Kerr modes with hopping on a graph of five sites and five bonds

The a are boson annihilation operators, with no limit on the numbers n = a†a. Enclose the lowest eigenvalue E₀ of
  (a) H = −8a₁†a₁ − 8a₃†a₃ − 4a₄†a₄ − 8a₅†a₅ + 3a₁†²a₁² + 3a₂†²a₂² + a₃†²a₃² + 2a₄†²a₄² + a₅†²a₅² − (3a₁ + 8a₃ + a₂†a₁ + 4a₃†a₁ + 6a₃†a₂ + a₄†a₃ + a₅†a₄ + h.c.)
  (b) H = a₁†a₁ + a₂†a₂ + a₃†a₃ + a₄†a₄ + 4a₅†a₅ + 2a₁†²a₁² + 2a₂†²a₂² + a₃†²a₃² + 2a₄†²a₄² + 3a₅†²a₅² − (3a₁ + 3a₂ + 3a₃ + 4a₄ + 3a₅ + 2a₂†a₁ + 6a₃†a₁ + 6a₃†a₂ + 6a₄†a₃ + a₅†a₄ + h.c.)
  (c) H = −8a₁†a₁ − 8a₂†a₂ + a₃†a₃ + a₄†a₄ + a₅†a₅ + 3a₁†²a₁² + 3a₂†²a₂² + a₃†²a₃² + 3a₄†²a₄² + 3a₅†²a₅² − (4a₁ + 4a₂ + 4a₃ + 3a₄ + 4a₅ + 2a₂†a₁ + 4a₃†a₁ + 4a₃†a₂ + 6a₄†a₃ + 2a₅†a₄ + h.c.)

Bounds are rounded outwards (lower ones down, upper ones up). Percentages come from the rounded numbers as printed.

(a) With |A|² = A†A, put each term that changes the n's into a square:
  |a₁ − a₂|² = a₁†a₁ + a₂†a₂ − (a₂†a₁ + h.c.)
  (2/3)|3a₁ − 2a₃|² = 6a₁†a₁ + (8/3)a₃†a₃ − (4a₃†a₁ + h.c.)
  3|2a₂ − a₃|² = 12a₂†a₂ + 3a₃†a₃ − (6a₃†a₂ + h.c.)
  (1/2)|a₃ − 2a₄|² = (1/2)a₃†a₃ + 2a₄†a₄ − (a₄†a₃ + h.c.)
  (1/6)|3a₄ − 2a₅|² = (3/2)a₄†a₄ + (2/3)a₅†a₅ − (a₅†a₄ + h.c.)
  (3/2)|−2 + a₁|² = 6 + (3/2)a₁†a₁ − (3a₁ + h.c.)
  (8/3)|−3 + a₃|² = 24 + (8/3)a₃†a₃ − (8a₃ + h.c.)
Since a†²a² = n(n − 1), what is left is −30 and a function of each whole number n:
  3n₁(n₁ − 1) − (33/2)n₁ ≥ −63/2, at n₁ = 3
  3n₂(n₂ − 1) − 13n₂ ≥ −21, at n₂ = 3
  n₃(n₃ − 1) − (101/6)n₃ ≥ −159/2, at n₃ = 9
  2n₄(n₄ − 1) − (15/2)n₄ ≥ −11, at n₄ = 2
  n₅(n₅ − 1) − (26/3)n₅ ≥ −70/3, at n₅ = 5
The squares are nonnegative, so adding all this gives E₀ ≥ −589/3 ≥ −196.3334.

For an upper bound, take coherent states with α = (1.8, 1.4, 2.8, 1.4, 2), which replace each a and a† by its α. Then ⟨H⟩ = −8·3.24 − 8·7.84 − 4·1.96 − 8·4 + 3·10.4976 + 3·3.8416 + 61.4656 + 2·3.8416 + 16 − 6·1.8 − 16·2.8 − 2·2.52 − 8·5.04 − 12·3.92 − 2·3.92 − 2·2.8 = −161.7536.

Hence −196.3334 ≤ E₀ ≤ −161.7536, a gap of 21% of the trial energy's depth below the vacuum (at 0).

(b) Take
  2|a₁ − a₂|² = 2a₁†a₁ + 2a₂†a₂ − (2a₂†a₁ + h.c.)
  |3a₁ − 2a₃|² = 9a₁†a₁ + 4a₃†a₃ − (6a₃†a₁ + h.c.)
  |3a₂ − 2a₃|² = 9a₂†a₂ + 4a₃†a₃ − (6a₃†a₂ + h.c.)
  |2a₃ − 3a₄|² = 4a₃†a₃ + 9a₄†a₄ − (6a₄†a₃ + h.c.)
  (1/2)|a₄ − 2a₅|² = (1/2)a₄†a₄ + 2a₅†a₅ − (a₅†a₄ + h.c.)
  (3/2)|−2 + a₁|² = 6 + (3/2)a₁†a₁ − (3a₁ + h.c.)
  (3/2)|−2 + a₂|² = 6 + (3/2)a₂†a₂ − (3a₂ + h.c.)
  |−3 + a₃|² = 9 + a₃†a₃ − (3a₃ + h.c.)
  2|−2 + a₄|² = 8 + 2a₄†a₄ − (4a₄ + h.c.)
  3|−1 + a₅|² = 3 + 3a₅†a₅ − (3a₅ + h.c.)
What is left is −32 and
  2n₁(n₁ − 1) − (23/2)n₁ ≥ −45/2, at n₁ = 3
  2n₂(n₂ − 1) − (23/2)n₂ ≥ −45/2, at n₂ = 3
  n₃(n₃ − 1) − 12n₃ ≥ −42, at n₃ = 6
  2n₄(n₄ − 1) − (21/2)n₄ ≥ −39/2, at n₄ = 3
  3n₅(n₅ − 1) − n₅ ≥ −1, at n₅ = 1
So E₀ ≥ −279/2 = −139.5.

For an upper bound, take coherent states with α = (1.6, 1.6, 2.4, 1.6, 0.6). Then ⟨H⟩ = 2.56 + 2.56 + 5.76 + 2.56 + 4·0.36 + 2·6.5536 + 2·6.5536 + 33.1776 + 2·6.5536 + 3·0.1296 − 6·1.6 − 6·1.6 − 6·2.4 − 8·1.6 − 6·0.6 − 4·2.56 − 12·3.84 − 12·3.84 − 12·3.84 − 2·0.96 = −112.632.

Hence −139.5 ≤ E₀ ≤ −112.632, a gap of 24% of the trial energy's depth below the vacuum (at 0).

(c) Take
  2|a₁ − a₂|² = 2a₁†a₁ + 2a₂†a₂ − (2a₂†a₁ + h.c.)
  (2/3)|3a₁ − 2a₃|² = 6a₁†a₁ + (8/3)a₃†a₃ − (4a₃†a₁ + h.c.)
  (2/3)|3a₂ − 2a₃|² = 6a₂†a₂ + (8/3)a₃†a₃ − (4a₃†a₂ + h.c.)
  |2a₃ − 3a₄|² = 4a₃†a₃ + 9a₄†a₄ − (6a₄†a₃ + h.c.)
  (1/3)|2a₄ − 3a₅|² = (4/3)a₄†a₄ + 3a₅†a₅ − (2a₅†a₄ + h.c.)
  2|−2 + a₁|² = 8 + 2a₁†a₁ − (4a₁ + h.c.)
  2|−2 + a₂|² = 8 + 2a₂†a₂ − (4a₂ + h.c.)
  (2/5)|−5 + 2a₃|² = 10 + (8/5)a₃†a₃ − (4a₃ + h.c.)
  (1/2)|−3 + 2a₄|² = 9/2 + 2a₄†a₄ − (3a₄ + h.c.)
  4|−1 + a₅|² = 4 + 4a₅†a₅ − (4a₅ + h.c.)
What is left is −69/2 and
  3n₁(n₁ − 1) − 18n₁ ≥ −36, at n₁ = 3
  3n₂(n₂ − 1) − 18n₂ ≥ −36, at n₂ = 3
  n₃(n₃ − 1) − (149/15)n₃ ≥ −89/3, at n₃ = 5
  3n₄(n₄ − 1) − (34/3)n₄ ≥ −50/3, at n₄ = 2
  3n₅(n₅ − 1) − 6n₅ ≥ −6, at n₅ = 1
So E₀ ≥ −953/6 ≥ −158.8334.

For an upper bound, take coherent states with α = (1.8, 1.8, 2.2, 1.4, 1). Then ⟨H⟩ = −8·3.24 − 8·3.24 + 4.84 + 1.96 + 1 + 3·10.4976 + 3·10.4976 + 23.4256 + 3·3.8416 + 3 − 8·1.8 − 8·1.8 − 8·2.2 − 6·1.4 − 8 − 4·3.24 − 8·3.96 − 8·3.96 − 12·3.08 − 4·1.4 = −124.784.

Hence −158.8334 ≤ E₀ ≤ −124.784, a gap of 27% of the trial energy's depth below the vacuum (at 0).